Lehmann's bounds on two ¹A′ levels of LiHeH⁴⁺ (isosceles triangle with apex angle 120°, R = 0.8 bohr)

Two electrons move in the continuum around fixed nuclei: Li and H are each a distance R from He, at an angle of 120°, where R = 0.8. In atomic units Ĥ = h₁ + h₂ + 1/r₁₂, with h = −∇²/2 − 3/r_Li − 2/r_He − 1/r_H. Energies omit the nuclear repulsion, 2/0.8 + 6/0.8 + 3/1.386 ≈ 12.165. The point group is Cs, with Li at (0.48, 0, 0), He at (−0.30, −0.19, 0) and H at (−0.85, 0.38, 0). In the sector ¹A′ (totally symmetric), the levels are E₀ ≤ E₁ ≤ …, with each multiplet counted once. Enclose the lowest few together.

Energy bounds are rounded outwards (lower ones and ρ down, upper ones up), and certified gaps are rounded up. The height above E₀ and its percentage come from the printed bounds.

The states of h below −1.39 are counted by the eigenvalues above 1 of its Birman–Schwinger kernel. Expanding that in 1518 Sturmians, with a bound on the rest, shows that eigenvalue number 15 is at most 0.953, so there are only 14: 10×a′ + 4×a″. Gaussian orbitals |i⟩ approximate those, and 5×a′ + 2×a″ more allow for correlation. Bounds on their residuals prove h ≥ Σ eᵢ|i⟩⟨i| − 1.39(1 − P), where P projects on all 21. These are the main ones used below, with their radius about the centre of charge, their mean inverse distance from each kind of centre (which shows where they sit) and their e:

orbital | √⟨r²⟩ | ⟨1/r_Li⟩ | ⟨1/r_He⟩ | ⟨1/r_H⟩ | e
1a′ | 0.636 | 2.71 | 1.71 | 0.87 | −8.065
2a′ | 0.868 | 1.61 | 1.92 | 1.29 | −5.207
3a′ | 1.18 | 0.99 | 1.10 | 1.03 | −3.601
4a′ | 1.6 | 0.87 | 0.85 | 0.65 | −2.896
5a′ | 1.7 | 0.85 | 0.78 | 0.93 | −2.336
6a′ | 1.8 | 0.70 | 0.71 | 0.68 | −2.072

Without repulsion a configuration has its bare energy, the sum of its e. A state with an electron outside P is only known to lie above −8.065 − 1.39 = −9.455, a ceiling on every bound from these orbitals. Bazley's projection restores part of the repulsion: by Cauchy–Schwarz, 1/r₁₂ is at least the operator that is (Q r₁₂ Q)⁻¹ on a set Q of configurations and 0 elsewhere, so that replacement lowers every level.

Alone in Q, a configuration is lifted by 1/⟨r₁₂⟩, which is less than its true ⟨1/r₁₂⟩, while the others stay at their bare energies. The lowest few are:

sector | configuration | bare | ⟨r₁₂⟩ | bare + 1/⟨r₁₂⟩ | ⟨1/r₁₂⟩
¹A′ | (1a′)² | −8.065 − 8.065 = −16.130 | 0.7483 | −14.79 | 1.79
¹A′ | 1a′ 2a′ | −8.065 − 5.207 = −13.272 | 0.8652 | −12.12 | 1.63
¹A′ | 1a′ 3a′ | −8.065 − 3.601 = −11.666 | 1.190 | −10.83 | 1.10
¹A′ | 1a′ 4a′ | −8.065 − 2.896 = −10.961 | 1.574 | −10.33 | 0.884
¹A′ | (2a′)² | −5.207 − 5.207 = −10.414 | 1.079 | −9.49 | 1.29
¹A′ | 1a′ 5a′ | −8.065 − 2.336 = −10.401 | 1.756 | −9.83 | 0.792
¹A′ | 1a′ 6a′ | −8.065 − 2.072 = −10.137 | 1.789 | −9.58 | 0.706

That projection supplies a ρ ≤ Eₙ. Take the lowest n Ritz functions ψ of K correlated Gaussians, with upper bounds λ and residuals r = (Ĥ − λ)ψ. If their matrix of (Ĥ − x)(Ĥ − ρ) has k negative eigenvalues, then at least k levels lie between x and ρ, so Eₙ₋ₖ > x. That is Lehmann's bound. Even with half its kinetic energy, h is certified to stay above −12.8. So with T the electrons' kinetic energy and any s > 0, Ĥ + c ≥ (T + s)/2 for c = 25.6 + s/2. Dividing the product by Ĥ + c gives a weighted bound, in which (ρ + c)μ takes the place of ‖r‖² when x is near λ, for a certified μ ≥ 2⟨r|(T + s)⁻¹|r⟩. For comparison, "one by one" estimates the gap from applying that to single functions from the top down, each taking as its ρ the better of the result for the level above and Bazley's bound on it.

¹A′ has 15·16/2 (a′⊗a′) + 6·7/2 (a″⊗a″) = 141 configurations. With Q made from the lowest orbitals:

orbitals | size of Q | E₀ ≥ | E₁ ≥ | E₂ ≥
1 | 1 | −14.794 | −13.272 | −11.666
2 | 3 | −14.749 | −12.075 | −11.666
3 | 6 | −14.742 | −12.072 | −10.961
4 | 7 | −14.737 | −12.072 | −10.961
6 | 16 | −14.701 | −12.032 | −10.811
9 | 31 | −14.697 | −12.014 | −10.803
14 | 65 | −14.686 | −12.012 | −10.773
17 | 93 | −14.665 | −11.946 | −10.760
21 | 141 | −14.576 | −11.887 | −10.713

Take n = 2, ρ = −10.713, s = 5 and c = 28.1. In brackets is each Ritz value's gap to its weighted lower bound, with both rounded outwards:

K | λ₀ | λ₁ | seconds
8 | −14.365 (1.240) | −11.614 (3.457) | 0.5
16 | −14.441 (0.310) | −11.718 (1.594) | 1
32 | −14.462 (0.070) | −11.759 (0.367) | 2.2
64 | −14.467 (0.013) | −11.768 (0.072) | 5.4
128 | −14.4681 (0.0017) | −11.7703 (0.0088) | 16
256 | −14.46822 (0.00019) | −11.7705 (0.0012) | 55

At K = 256, the certified gaps compare with the estimates from the matrix's diagonal alone:

level | ‖r‖²/(ρ − λ) | unweighted gap | μ(ρ + c)/(ρ − λ) | weighted gap | one by one
E₀ | 0.787/3.75522 ≈ 0.21 | 0.22 | 3.79×10⁻⁵·17.387/3.75522 ≈ 0.00018 | 0.00019 | 0.00023
E₁ | 0.776/1.0575 ≈ 0.73 | 0.74 | 6.73×10⁻⁵·17.387/1.0575 ≈ 0.0011 | 0.0012 | 0.0011

level | leading configurations (uncertified) | best enclosure | height above E₀
E₀ | (1a′)² 97% | [−14.46841, −14.46822] | —
E₁ | 1a′ 2a′ 94% | [−11.7717, −11.7705] | [2.69652, 2.69791] (±0.026%)